Random springs in a harmonic stacked triangular lattice: the zero-point energy

Atoms of mass 1 on the infinite stacked triangular lattice (triangular layers directly above one another) have one displacement x each. A site has 6 in-plane bonds and 2 interlayer bonds. A bond costs ½K(x_i − x_j)², with K = 1 (in-plane) and 3 (interlayer). Independently, with probability 1/5, each bond has its stiffness multiplied by 1/4.
Bound the quantum ground-state energy per atom, e, with ħ = 1.

Bounds and ranges, including those in percent, are rounded outwards (lower ends down, upper ends up). Gaps and other percentages come from the printed bounds.

Let ξ = 1 or 1/4 be the factor on a bond's stiffness, so that ξ_k = ⟨ξᵏ⟩ = 0.85, 13/16, 0.803125, 205/256, 4097/5120. With D the force-constant matrix in mass-weighted coordinates, e = ½ tr √D per atom. This is 1.68804 to 1.68810 if every ξ = 1, and 0.84402 to 0.84405 if every ξ = 1/4. It is jointly concave in the ξ's and, as a trace norm, jointly convex in their square roots. By Jensen's inequality, the uniform crystal with ξ = 0.85 gives e ≤ 1.5564, and that with ξ = 0.81 = ⟨√ξ⟩² gives e ≥ 1.5192. The latter is also the energy of two pure domains, up to rounding.

At most μ₀ = 1 mode per atom can have ω > 0. The moments μ_k = tr Dᵏ per atom are sums over closed walks on the springs. Staying on one has the weight K(1/m_i + 1/m_j), and stepping to another at the same atom ±K/m. Using one bond j times brings a factor ξ_j:
μ₁ = 12ξ₁ = 10.2
μ₂ = 48ξ₂ + 120ξ₁² = 125.7
μ₃ = 240ξ₃ + 1368ξ₁ξ₂ + 972ξ₁³ = 1734.4545
μ₄ = 1344ξ₄ + 8832ξ₁ξ₃ + 3672ξ₂² + 22032ξ₁²ξ₂ + 6240ξ₁⁴ = 25720.35525
μ₅ = 7872ξ₅ + 60960ξ₁ξ₄ + 47400ξ₂ξ₃ + 175320ξ₁²ξ₃ + 144180ξ₁ξ₂² + 250320ξ₁³ξ₂ + 31140ξ₁⁵ ≈ 400078.5

Now 2e sums ω over the modes, and μ_k sums ω²ᵏ. By Hölder's inequality, e ≤ ½√(μ₀μ₁) ≤ 1.5969 and e ≥ ½√(μ₁³/μ₂) ≥ 1.4527. Polynomials that are nonnegative for ω ≥ 0 and have no odd power beyond ω, summed over the modes, do better:
(ω − 2)²(ω − 4)²(ω² + 12ω + 44) = ω⁶ − 48ω⁴ + 1200ω² − 3456ω + 2816 ≥ 0, so 6912e ≤ 2816μ₀ + 1200μ₁ − 48μ₂ + μ₃, or e ≤ 1.5563.
ω(ω − 3)²(ω − 4)²(61ω³ + 854ω² + 4309ω + 8232) = 61ω⁸ − 3194ω⁶ + 64621ω⁴ − 762480ω² + 1185408ω ≥ 0, so 2370816e ≥ 762480μ₁ − 64621μ₂ + 3194μ₃ − 61μ₄, or e ≥ 1.5291.

Such polynomials with n double roots need the moments up to μ_2n, and the best roots are Gauss nodes. The moments are exact, from an expansion in the fluctuations of ξ with the listed number of terms.
n | μ_2n/μ_(2n−1) | terms | e ≥ | e ≤ | gap/upper bound | seconds from n − 1 to n
2 | 14.8 | 423 | 1.5314 | 1.5535 | 1.4% | 0.006
3 | 16.1 | 6879 | 1.5428 | 1.5495 | 0.43% | 0.03
4 | 16.8 | 108187 | 1.54590 | 1.54854 | 0.17% | 0.6
5 | 17.2 | 1675251 | 1.54699 | 1.54825 | 0.081% | 14
In all, 1.54699 ≤ e ≤ 1.54825.

The random mixture lies 1.82% to 1.91% above two pure domains. At other probabilities, with n = 4:
probability | μ₁ | μ₂ | e ≥ | e ≤ | excess over domains
0.1 | 11.1 | 146.175 | 1.61743 | 1.61986 | 0.8% to 1.1%
0.25 | 9.75 | 115.96875 | 1.50905 | 1.51180 | 2.1% to 2.4%
0.5 | 7.5 | 72.375 | 1.3125 | 1.3160 | 3.6% to 4.0%
0.75 | 5.25 | 37.21875 | 1.0916 | 1.0957 | 3.4% to 3.9%
0.9 | 3.9 | 20.175 | 0.9452 | 0.9492 | 1.8% to 2.3%